H₄³⁺ as a chain with a short middle bond: a lower bound from the local energy, built term by term

An electron moves around these fixed nuclei, with positions (x, y, z) in bohr:
  1: charge 1 at (0, 0, −1.8)
  2: charge 1 at (0, 0, −0.5)
  3: charge 1 at (0, 0, 0.5)
  4: charge 1 at (0, 0, 1.8)
E is the ground-state energy. In atomic units, without the constant repulsion between the nuclei, H = −∇²/2 + V, where V is the sum over the nuclei of −(charge)/(distance from the nucleus). Write Δ for ∇².
A variational calculation with many Gaussians gives E ≈ −2.6172 (computed). The task is to prove a lower bound without a basis set.

Terms that are alike share a coefficient, and are written as sums:
  Σ is over all the nuclei
  Σ_A is over nuclei 1 and 4
  Σ_B is over nuclei 2 and 3
  Σ_K is over the pair (2, 3), 1.0 apart
  Σ_L is over the pairs (1, 2) and (4, 3), 1.3 apart
Inside a sum, a is the electron's distance from the first nucleus and b from the second. So |∇a| = 1 and Δa = 2/a, and c = ∇a·∇b is the cosine of the angle between the directions to the two nuclei. Also r² = x² + y² + z².

The local energy of φ = exp(−S) is
  W = Hφ/φ = V + ΔS/2 − |∇S|²/2.
For any state ψ, integration by parts gives ⟨ψ|H − W|ψ⟩ = ∫|∇ψ − ψ∇φ/φ|²/2 ≥ 0, so E ≥ inf W (Barta's inequality). Here S must be finite inside the region. It may have cusps, but no kink across a surface, which would add a delta function to W. W is concave in the coefficients of S, so optimizing them is a convex problem with one constraint for each configuration, and only a few constraints are active. Adding a multiple of f to S changes W at the rate Δf/2 − ∇S·∇f. It can raise the best bound by at most its coefficient times the sum of these rates, weighted by the active constraints' Lagrange multipliers. Limits are for ε → 0⁺. Where W diverges, the constraint is that its leading coefficient is not negative, and the rates are those of that coefficient. The rates use the printed coefficients. Multipliers and optimized values are only computed. The multipliers add up to 1, apart from those where W diverges, and negligible ones are left out. “Proved” means that W ≥ the bound was verified for all configurations by interval arithmetic on boxes, with 1/r as a coordinate far away, and with each pole bounded through its coefficient. Proved bounds are rounded down, and the gaps and their percentages come from the bounds and E as printed.

Start with S = α Σ_A(a) + β Σ_B(a), a product of orbitals on all the nuclei. W's poles at the nuclei must not be negative, so α ≥ 1 and β ≥ 1. But far away all the ∇a are parallel, so |∇S|² tends to at least 16, and the best bound is only −8. S needs each cusp only near its own nucleus.

Each new term comes from a scan of simple ones, with additive constants sized from the variational calculation. Every candidate in turn is added, with all the coefficients roughly optimized, and one is picked by how close its bound comes to the computed E, with a penalty for a long formula. The other candidates shown are sampled afterwards, favouring those that gain, but leaving out any that beat it or nearly tie. Pairs of the candidates shown are tried too, though some may be skipped. A pair is kept only if it looks clearly better than those tried that include the term picked and have no tiny coefficient. The search also tries dropping a term that it added earlier, or changing any additive constant in it. These tries are reported only when they are adopted.

Round 1. About 120 candidates are tried for a term γf, including these:
  f = Σ_L(ln(3 + (a − b)²)), Δf = Σ_L(4(a − b)/(a(3 + (a − b)²)) − 4(a − b)/(b(3 + (a − b)²)) + 4(1 − c)/(3 + (a − b)²) + 8(a − b)²(c − 1)/(3 + (a − b)²)²).
  f = Σ_A(ln(3 + a²)), Δf = Σ_A(6/(3 + a²) − 4a²/(3 + a²)²).
  f = Σ_L(1/(1 + ab)), Δf = Σ_L(−2a/(b(1 + ab)²) − 2b/(a(1 + ab)²) − 2c/(1 + ab)² + 2a²/(1 + ab)³ + 2b²/(1 + ab)³ + 4abc/(1 + ab)³).
  f = ln(0.7 Σ_A(exp(−1.2a)) + Σ_B(exp(−1.2a))).
  f = Σ_K(ln(0.3 + ab)), Δf = Σ_K(2a/(b(0.3 + ab)) + 2b/(a(0.3 + ab)) + 2c/(0.3 + ab) − a²/(0.3 + ab)² − b²/(0.3 + ab)² − 2abc/(0.3 + ab)²).
  f = Σ_A(a²/(3 + a)), Δf = Σ_A(6/(3 + a) − 6a/(3 + a)² + 2a²/(3 + a)³).
  f = 1/Σ(a), for which, with m for the sum, ∇m = Σ((1)∇a), Δm = Σ(2/a) and Δf = 2|∇m|²/m³ − Δm/m².
With all the coefficients optimized again:
  f | best γ | bound
  Σ_L(ln(3 + (a − b)²)) | −0.78 | −3.53
  Σ_A(ln(3 + a²)) | no gain (meaning under about 1% of what is left to gain)
  Σ_L(1/(1 + ab)) | −1.5 | −3.28
  ln(0.7 Σ_A(exp(−1.2a)) + Σ_B(exp(−1.2a))) | −1.0 | −2.67
  Σ_K(ln(0.3 + ab)) | 0.91 | −3.61
  Σ_A(a²/(3 + a)) | −4.0 | −3.03
  1/Σ(a) | −35 | −3.70
Keep ln(0.7 Σ_A(exp(−1.2a)) + Σ_B(exp(−1.2a))), so that S = α Σ_A(a) + β Σ_B(a) + γ ln(0.7 Σ_A(exp(−1.2a)) + Σ_B(exp(−1.2a))).
With γ = −1.01, β = 0.2 and α = 0.21, E ≥ −2.672 is proved, which leaves a gap of 0.055 to the computed E.
At the optimum, the active constraints are:
  (1) (0.55, 0, 0.43), 0.55 from nucleus 3: multiplier 0.86
  (2) (0, 0, 2.3), 0.50 from nucleus 4: multiplier 0.14

Round 2. About 90 candidates are tried for a term δf, including these:
  f = Σ_B(a²/(3 + a)), Δf = Σ_B(6/(3 + a) − 6a/(3 + a)² + 2a²/(3 + a)³).
  f = ln(Σ(1/(0.5 + a))), for which, with m for the sum, ∇m = Σ((−1/(0.5 + a)²)∇a), Δm = Σ(2/(0.5 + a)³ − 2/(a(0.5 + a)²)) and Δf = Δm/m − |∇m|²/m².
  f = ln(2 Σ_A(exp(−a)) + Σ_B(exp(−a))).
  f = Σ_L((a − b)³), Δf = Σ_L(−6a²/b + 30a + 6b²/a − 30b − 12ac + 12bc).
  f = ln(Σ(1/(2 + a))), for which, with m for the sum, ∇m = Σ((−1/(2 + a)²)∇a), Δm = Σ(2/(2 + a)³ − 2/(a(2 + a)²)) and Δf = Δm/m − |∇m|²/m².
  f = Σ_L(1/(a² + b²)), Δf = Σ_L(−12/(a² + b²)² + 8a²/(a² + b²)³ + 8b²/(a² + b²)³ + 16abc/(a² + b²)³).
With all the coefficients optimized again:
  f | rates at (1), (2) | weighted sum | best δ | bound
  Σ_B(a²/(3 + a)) | 0.49, −2.0 | 0.14 | 0.22 | −2.651
  ln(Σ(1/(0.5 + a))) | 0.17, 0.62 | 0.23 | 0.041 | −2.664
  ln(2 Σ_A(exp(−a)) + Σ_B(exp(−a))) | 0.011, 0.30 | 0.051 | 0.37 | −2.665
  Σ_L((a − b)³) | 2.2, 6.7 | 2.8 | 0.011 | −2.649
  ln(Σ(1/(2 + a))) | −0.0038, 0.27 | 0.035 | 0.90 | −2.647
  Σ_L(1/(a² + b²)) | 0.36, 0.82 | 0.42 | 0.0082 | −2.667
Keep ln(Σ(1/(2 + a))), so that S = α Σ_A(a) + β Σ_B(a) + γ ln(0.7 Σ_A(exp(−1.2a)) + Σ_B(exp(−1.2a))) + δ ln(Σ(1/(2 + a))).
With δ = 0.9, γ = −1.15, β = 0.244 and α = 0.215, E ≥ −2.649 is proved, which leaves a gap of 0.032.
At the optimum, the active constraints are:
  (1) (0.9, 0, 0), 1.0 from nuclei 2 and 3: multiplier 0.72
  (2) (0, 0, 0.74), 0.24 from nucleus 3: multiplier 0.27
  (3) (0.1/ε, 0, 1/ε), far away: multiplier 0.01

Round 3. About 80 candidates are tried for a term ηf, including these:
  f = Σ_A(ln(1 + a)), Δf = Σ_A(2/(a(1 + a)) − 1/(1 + a)²).
  f = ln(2 Σ_A(exp(−2a)) + Σ_B(exp(−2a))).
  f = Σ_K(ln(a + b)), Δf = Σ_K(2/(a(a + b)) + 2/(b(a + b)) − 2(1 + c)/(a + b)²).
  f = Σ_L((a − b)²), Δf = Σ_L(12 − 4a/b − 4b/a − 4c).
  f = 1/Σ(a).
One more from the sample is left out, because its weighted sum of rates is unreliable.
With all the coefficients optimized again:
  f | rates at (1), (2), (3) | weighted sum | best η | bound
  Σ_A(ln(1 + a)) | −0.234, 0.666, 0 | 0.011 | no gain
  ln(2 Σ_A(exp(−2a)) + Σ_B(exp(−2a))) | 1.43, −3.27, 4.60 | 0.19 | 0.10 | −2.6320
  Σ_K(ln(a + b)) | −0.72, 0.75, 0 | −0.32 | −0.019 | −2.6409
  Σ_L((a − b)²) | 1.4, 1.8, 0 | 1.5 | 0.0020 | −2.6447
  1/Σ(a) | 0.061, −0.12, 0 | 0.012 | 0.26 | −2.6446
Keep ln(2 Σ_A(exp(−2a)) + Σ_B(exp(−2a))), so that S = α Σ_A(a) + β Σ_B(a) + γ ln(0.7 Σ_A(exp(−1.2a)) + Σ_B(exp(−1.2a))) + δ ln(Σ(1/(2 + a))) + η ln(2 Σ_A(exp(−2a)) + Σ_B(exp(−2a))).
With η = 0.1, δ = 0.96, γ = −1.395, β = 0.208 and α = 0.2, E ≥ −2.6326 is proved, which leaves a gap of 0.015.
At the optimum, the active constraints are:
  (1) (0.59, 0, 0.49), 0.59 from nucleus 3: multiplier 0.64
  (2) (0.74, 0, 1.07), 0.93 from nucleus 3: multiplier 0.34
  (3) (0.1/ε, 0, 1/ε), far away: multiplier 0.02
  (4) (ε, 0, 0.5), on nucleus 3: εW → β − 0.804γ − 0.183δ − 1.53η − 1 (to three digits), multiplier 0.33

Round 4. About 80 candidates are tried for a term ζf, including these:
  f = Σ_K(ln(a + b)).
  f = √(3 + r²), Δf = 3/√(3 + r²) − r²/((3 + r²)√(3 + r²)).
  f = 1/Σ(a).
  f = Σ_L(a/(0.3 + b)), Δf = Σ_L(2/(a(0.3 + b)) − 2a/(b(0.3 + b)²) − 2c/(0.3 + b)² + 2a/(0.3 + b)³).
  f = 1/Σ(1/(0.5 + a)), for which, with m for the sum, ∇m = Σ((−1/(0.5 + a)²)∇a), Δm = Σ(2/(0.5 + a)³ − 2/(a(0.5 + a)²)) and Δf = 2|∇m|²/m³ − Δm/m².
With all the coefficients optimized again:
  f | rates at (1), (2), (3), (4) | weighted sum | best ζ | bound
  Σ_K(ln(a + b)) | −0.39, −0.67, 0, 1.0 | −0.15 | −0.017 | −2.6300
  √(3 + r²) | 0.23, −0.21, −2.3, 0 | 0.030 | 0.13 | −2.6292
  1/Σ(a) | 0.020, 0.054, 0, −0.047 | 0.016 | 0.44 | −2.6280
  Σ_L(a/(0.3 + b)) | 1.7, 1.5, 0, −14 | −3.0 | −0.00067 | −2.6311
  1/Σ(1/(0.5 + a)) | −0.046, −0.12, −0.57, 0.31 | 0.021 | 0.041 | −2.6313
Keep 1/Σ(a), so that S = α Σ_A(a) + β Σ_B(a) + γ ln(0.7 Σ_A(exp(−1.2a)) + Σ_B(exp(−1.2a))) + δ ln(Σ(1/(2 + a))) + η ln(2 Σ_A(exp(−2a)) + Σ_B(exp(−2a))) + ζ/Σ(a).
With ζ = 0.4, η = 0.09, δ = 0.86, γ = −1.361, β = 0.223 and α = 0.196, E ≥ −2.6285 is proved, which leaves a gap of 0.011.
At the optimum, the active constraints are:
  (1) (0.43, 0, 0.43), 0.44 from nucleus 3: multiplier 0.54
  (2) (0.6, 0, 1.05), 0.81 from nucleus 3: multiplier 0.34
  (3) (0, 0, 2.6), 0.80 from nucleus 4: multiplier 0.1
  (4) (0.1/ε, 0, 1/ε), far away: multiplier 0.02

Round 5. About 70 candidates are tried for a term κf, including these:
  f = z²/√(3 + r²), Δf = −7z²/((3 + r²)√(3 + r²)) + 3r²z²/((3 + r²)²√(3 + r²)) + 2/√(3 + r²).
  f = ln(Σ(1/(0.5 + a²))), for which, with m for the sum, ∇m = Σ((−2a/(0.5 + a²)²)∇a), Δm = Σ(8a²/(0.5 + a²)³ − 6/(0.5 + a²)²) and Δf = Δm/m − |∇m|²/m².
  f = Σ_K(1/(a + b)), Δf = Σ_K(−2/(a(a + b)²) − 2/(b(a + b)²) + 4(1 + c)/(a + b)³).
  f = Σ_L((a − b)³).
  f = ln(Σ(1/(5 + a²))), for which, with m for the sum, ∇m = Σ((−2a/(5 + a²)²)∇a), Δm = Σ(8a²/(5 + a²)³ − 6/(5 + a²)²) and Δf = Δm/m − |∇m|²/m².
With all the coefficients optimized again:
  f | rates at (1), (2), (3), (4) | weighted sum | best κ | bound
  z²/√(3 + r²) | 0.33, −0.51, −2.5, −2.3 | −0.29 | −0.0063 | −2.6268
  ln(Σ(1/(0.5 + a²))) | −0.80, 0.40, 1.3, 0 | −0.17 | −0.0034 | −2.6276
  Σ_K(1/(a + b)) | 0.20, 0.37, 0.15, 0 | 0.25 | 0.0039 | −2.6272
  Σ_L((a − b)³) | 0.72, 0.55, 3.4, 0 | 0.92 | 0.00060 | −2.6276
  ln(Σ(1/(5 + a²))) | −0.19, −0.030, 0.43, 0 | −0.070 | −0.053 | −2.6264
Keep ln(Σ(1/(5 + a²))), so that S = α Σ_A(a) + β Σ_B(a) + γ ln(0.7 Σ_A(exp(−1.2a)) + Σ_B(exp(−1.2a))) + δ ln(Σ(1/(2 + a))) + η ln(2 Σ_A(exp(−2a)) + Σ_B(exp(−2a))) + ζ/Σ(a) + κ ln(Σ(1/(5 + a²))).
With κ = −0.05, ζ = 0.4, η = 0.09, δ = 0.86, γ = −1.367, β = 0.2176 and α = 0.1892, E ≥ −2.6266 is proved, which leaves a gap of 0.0094.
At the optimum, the active constraints are:
  (1) (0.44, 0, 0.41), 0.45 from nucleus 3: multiplier 0.57
  (2) (0.7, 0, 1), 0.86 from nucleus 3: multiplier 0.25
  (3) (1.7, 0, 1), 1.8 from nucleus 3: multiplier 0.15
  (4) (0, 0, 3.4), 1.6 from nucleus 4: multiplier 0.03
  (5) (ε, 0, 1.8), on nucleus 4: εW → α − 0.855γ − 0.206δ − 1.92η − 0.0193ζ − 1 (to three digits), multiplier 0.12

Round 6. About 70 candidates are tried for a term νf, including these:
  f = Σ_K(1/(a² + b²)), Δf = Σ_K(−12/(a² + b²)² + 8a²/(a² + b²)³ + 8b²/(a² + b²)³ + 16abc/(a² + b²)³).
  f = ln(Σ(1/(0.5 + a))).
  f = Σ_B(ln(1 + a²)), Δf = Σ_B(6/(1 + a²) − 4a²/(1 + a²)²).
  f = Σ_K((a − b)⁴), Δf = Σ_K(8(a − b)³/a − 8(a − b)³/b + 24(1 − c)(a − b)²).
  f = Σ_L(a/(a + b)), Δf = Σ_L(2/(a(a + b)) − 2(2 + c)/(a + b)² − 2a/(b(a + b)²) + 4a(1 + c)/(a + b)³).
With all the coefficients optimized again:
  f | rates at (1), (2), (3), (4), (5) | weighted sum | best ν | bound
  Σ_K(1/(a² + b²)) | 0.90, 0.62, 0.23, 0.055, 0 | 0.70 | 0.00046 | −2.6262
  ln(Σ(1/(0.5 + a))) | −0.0516, 0.322, 0.518, 0.619, −1.27 | −0.0050 | no gain
  Σ_B(ln(1 + a²)) | 1.6, −0.90, −2.3, −2.1, 0 | 0.28 | 0.0044 | −2.6256
  Σ_K((a − b)⁴) | 2.3, 0.34, 0.29, −0.35, 0 | 1.4 | 0.0015 | −2.6252
  Σ_L(a/(a + b)) | −0.12, 0.34, 0.14, −0.072, 0.77 | 0.13 | 0.012 | −2.6257
Keep Σ_K((a − b)⁴), so that S = α Σ_A(a) + β Σ_B(a) + γ ln(0.7 Σ_A(exp(−1.2a)) + Σ_B(exp(−1.2a))) + δ ln(Σ(1/(2 + a))) + η ln(2 Σ_A(exp(−2a)) + Σ_B(exp(−2a))) + ζ/Σ(a) + κ ln(Σ(1/(5 + a²))) + ν Σ_K((a − b)⁴).
With ν = 0.0014, κ = −0.1, ζ = 0.56, η = 0.09, δ = 0.65, γ = −1.34, β = 0.2138 and α = 0.1739, E ≥ −2.6255 is proved, which leaves a gap of 0.0083.
At the optimum, the active constraints are:
  (1) (1.3, 0, 1), 1.4 from nucleus 3: multiplier 0.323
  (2) (0.44, 0, 0.46), 0.44 from nucleus 3: multiplier 0.32
  (3) (0.57, 0, 1.07), 0.81 from nucleus 3: multiplier 0.22
  (4) (0.3, 0, 0), 0.58 from nuclei 2 and 3: multiplier 0.1
  (5) (0, 0, 0.62), 0.12 from nucleus 3: multiplier 0.03
  (6) (0, 0, 1.9), 0.10 from nucleus 4: multiplier 0.007

Round 7. About 60 candidates are tried for a term τf, including these:
  f = z²/√(3 + r²).
  f = Σ_L(ln(0.3 + (a − b)²)), Δf = Σ_L(4(a − b)/(a(0.3 + (a − b)²)) − 4(a − b)/(b(0.3 + (a − b)²)) + 4(1 − c)/(0.3 + (a − b)²) + 8(a − b)²(c − 1)/(0.3 + (a − b)²)²).
  f = Σ_A(ln(0.3 + a²)), Δf = Σ_A(6/(0.3 + a²) − 4a²/(0.3 + a²)²).
  f = Σ_K(ln(3 + ab)), Δf = Σ_K(2a/(b(3 + ab)) + 2b/(a(3 + ab)) + 2c/(3 + ab) − a²/(3 + ab)² − b²/(3 + ab)² − 2abc/(3 + ab)²).
  f = Σ_K(ln(1 + ab)), Δf = Σ_K(2a/(b(1 + ab)) + 2b/(a(1 + ab)) + 2c/(1 + ab) − a²/(1 + ab)² − b²/(1 + ab)² − 2abc/(1 + ab)²).
One more from the sample is left out, because its weighted sum of rates is unreliable.
With all the coefficients optimized again:
  f | rates at (1), (2), (3), (4), (5), (6) | weighted sum | best τ | bound
  z²/√(3 + r²) | −0.12, 0.28, −0.55, 0.57, −0.51, −2.3 | −0.045 | −0.0069 | −2.6251
  Σ_L(ln(0.3 + (a − b)²)) | 2.8, −1.5, 7.2, −2.5, −9.4, −12 | 1.4 | 0.0015 | −2.6238
  Σ_A(ln(0.3 + a²)) | −1.4, 0.19, 0.71, 0.37, 1.8, 7.2 | −0.094 | no gain
  Σ_K(ln(3 + ab)) | −0.609, 0.360, −0.0978, 0.292, 2.73, −0.838 | 0.0022 | no gain
  Σ_K(ln(1 + ab)) | −1.06, 0.633, −0.427, 0.668, 7.15, −1.34 | 0.038 | no gain
Keep Σ_L(ln(0.3 + (a − b)²)), so that S = α Σ_A(a) + β Σ_B(a) + γ ln(0.7 Σ_A(exp(−1.2a)) + Σ_B(exp(−1.2a))) + δ ln(Σ(1/(2 + a))) + η ln(2 Σ_A(exp(−2a)) + Σ_B(exp(−2a))) + ζ/Σ(a) + κ ln(Σ(1/(5 + a²))) + ν Σ_K((a − b)⁴) + τ Σ_L(ln(0.3 + (a − b)²)).
With τ = 0.0015, ν = 0.002, κ = −0.05, ζ = 0.5, η = 0.1, δ = 0.77, γ = −1.3845, β = 0.2163 and α = 0.1795, E ≥ −2.624 is proved, which leaves a gap of 0.0068.

In all, S = 0.1795 Σ_A(a) + 0.2163 Σ_B(a) − 1.3845 ln(0.7 Σ_A(exp(−1.2a)) + Σ_B(exp(−1.2a))) + 0.77 ln(Σ(1/(2 + a))) + 0.1 ln(2 Σ_A(exp(−2a)) + Σ_B(exp(−2a))) + 0.5/Σ(a) − 0.05 ln(Σ(1/(5 + a²))) + 0.002 Σ_K((a − b)⁴) + 0.0015 Σ_L(ln(0.3 + (a − b)²))
gives E ≥ −2.624. The gap is 0.26% of the binding energy, −E.